Squares of differential operators for a quartic dispersion

(a) On the line, with p = −i d/dx, let H = p⁴ + 2x⁴ − 4x². Enclose E₀, the infimum of ⟨H⟩.
(b) As in (a), with H = p⁴ + 4x⁴ − 4x².
(c) As in (a), with H = p⁴ + 6x⁴ − 4x².

Bounds are rounded outwards (lower ones down, upper ones up). Gaps and percentages come from the rounded numbers as printed.

(a) H is real, so take ψ real. Products are reduced by parts: ∫fψψ′ = −½∫f′ψ², ∫fψ′ψ″ = −½∫f′ψ′² and ∫fψψ″ = ∫(½f″ψ² − fψ′²).

The squares
  ‖ψ″ + (1/5)ψ‖² = ⟨p⁴ − (2/5)p² + 1/25⟩
  2‖x²ψ − (21/20)ψ‖² = ⟨2x⁴ − (21/5)x² + 441/200⟩
  (2/5)‖ψ′ + (5/8)xψ‖² = ⟨(2/5)p² + (5/32)x² − 1/4⟩
  (7/160)‖xψ‖² = ⟨(7/160)x²⟩
add up to ⟨H + 399/200⟩, so E₀ ≥ −399/200 = −1.995.

Mixing xψ′ into the squares does better:
  ‖ψ″ + (7/5)x²ψ + (33/20)xψ′ + (9/20)ψ‖² = ⟨p⁴ − (31/400)px²p − (51/20)p² + (49/25)x⁴ − (567/100)x² + 113/50⟩
  (1/25)‖x²ψ + xψ′ − (3/4)ψ‖² = ⟨(1/25)px²p + (1/25)x⁴ − (9/50)x² + 21/400⟩
  (3/80)‖xψ′ + ψ‖² = ⟨(3/80)px²p⟩
  (51/20)‖ψ′ + (43/51)xψ‖² = ⟨(51/20)p² + (1849/1020)x² − 43/20⟩
  (19/510)‖xψ‖² = ⟨(19/510)x²⟩
These add up to ⟨H + 13/80⟩, so E₀ ≥ −13/80 > −0.163.

The state e^(−x²/2) has ⟨p⁴⟩ = 3/4, ⟨x⁴⟩ = 3/4 and ⟨x²⟩ = 1/2, so E₀ ≤ 3/4 + 3/2 − 2 = 1/4 = 0.25.

The state (1 + x²/2)e^(−3x²/4) has ⟨p⁴⟩ = 171/272, ⟨x⁴⟩ = 131/153 and ⟨x²⟩ = 29/51, so E₀ ≤ 171/272 + 262/153 − 116/51 = 163/2448 < 0.067.

So −0.163 ≤ E₀ ≤ 0.067, a gap of 11% of the height above the least value of H's Weyl symbol (2.01). Numerically (uncertified) E₀ ≈ 0.0086. On the same scale the lower bounds −1.995 and −0.163 miss it by 100% and 8.5%, and the upper bounds 0.250 and 0.067 by 12% and 2.9%.

(b) The squares
  ‖ψ″ + (1/2)ψ‖² = ⟨p⁴ − p² + 1/4⟩
  4‖x²ψ − (5/8)ψ‖² = ⟨4x⁴ − 5x² + 25/16⟩
  ‖ψ′ + xψ‖² = ⟨p² + x² − 1⟩
add up to ⟨H + 13/16⟩, so E₀ ≥ −13/16 > −0.813.

Mixing xψ′ into the squares does better:
  ‖ψ″ + 2x²ψ + 2xψ′ + (3/4)ψ‖² = ⟨p⁴ − (7/2)p² + 4x⁴ − 9x² + 49/16⟩
  (7/2)‖ψ′ + (33/28)xψ‖² = ⟨(7/2)p² + (1089/224)x² − 33/8⟩
  (31/224)‖xψ‖² = ⟨(31/224)x²⟩
These add up to ⟨H − 17/16⟩, so E₀ ≥ 17/16 > 1.062.

The state e^(−2x²/3) has ⟨p⁴⟩ = 4/3, ⟨x⁴⟩ = 27/64 and ⟨x²⟩ = 3/8, so E₀ ≤ 4/3 + 27/16 − 3/2 = 73/48 < 1.521.

The state (1 + x²/2)e^(−x²) has ⟨p⁴⟩ = 105/83, ⟨x⁴⟩ = 537/1328 and ⟨x²⟩ = 127/332, so E₀ ≤ 105/83 + 537/332 − 127/83 = 449/332 < 1.353.

So 1.062 ≤ E₀ ≤ 1.353, a gap of 13% of the height above the least value of H's Weyl symbol (2.24). Numerically (uncertified) E₀ ≈ 1.2446. On the same scale the lower bounds −0.813 and 1.062 miss it by 92% and 8.2%, and the upper bounds 1.521 and 1.353 by 12% and 4.8%.

(c) The squares
  ‖ψ″ + (1/2)ψ‖² = ⟨p⁴ − p² + 1/4⟩
  6‖x²ψ − (5/12)ψ‖² = ⟨6x⁴ − 5x² + 25/24⟩
  ‖ψ′ + xψ‖² = ⟨p² + x² − 1⟩
add up to ⟨H + 7/24⟩, so E₀ ≥ −7/24 > −0.30.

Mixing xψ′ into the squares does better:
  ‖ψ″ + (39/16)x²ψ + (35/16)xψ′ + (15/16)ψ‖² = ⟨p⁴ − (23/256)px²p − (65/16)p² + (1521/256)x⁴ − (2925/256)x² + 237/64⟩
  (15/256)‖x²ψ + (11/15)xψ′ − (3/5)ψ‖² = ⟨(121/3840)px²p + (15/256)x⁴ − (51/256)x² + 3/64⟩
  (7/120)‖xψ′ + (9/14)ψ‖² = ⟨(7/120)px²p − 3/224⟩
  (65/16)‖ψ′ + (89/65)xψ‖² = ⟨(65/16)p² + (7921/1040)x² − 89/16⟩
  (9/1040)‖xψ‖² = ⟨(9/1040)x²⟩
These add up to ⟨H − 409/224⟩, so E₀ ≥ 409/224 > 1.82.

The state e^(−3x²/4) has ⟨p⁴⟩ = 27/16, ⟨x⁴⟩ = 1/3 and ⟨x²⟩ = 1/3, so E₀ ≤ 27/16 + 2 − 4/3 = 113/48 < 2.36.

The state (1 + x²/2)e^(−x²) has ⟨p⁴⟩ = 105/83, ⟨x⁴⟩ = 537/1328 and ⟨x²⟩ = 127/332, so E₀ ≤ 105/83 + 1611/664 − 127/83 = 1435/664 < 2.17.

So 1.82 ≤ E₀ ≤ 2.17, a gap of 13% of the height above the least value of H's Weyl symbol (2.72). Numerically (uncertified) E₀ ≈ 2.052. On the same scale the lower bounds −0.30 and 1.82 miss it by 86% and 8.5%, and the upper bounds 2.36 and 2.17 by 11% and 4.3%.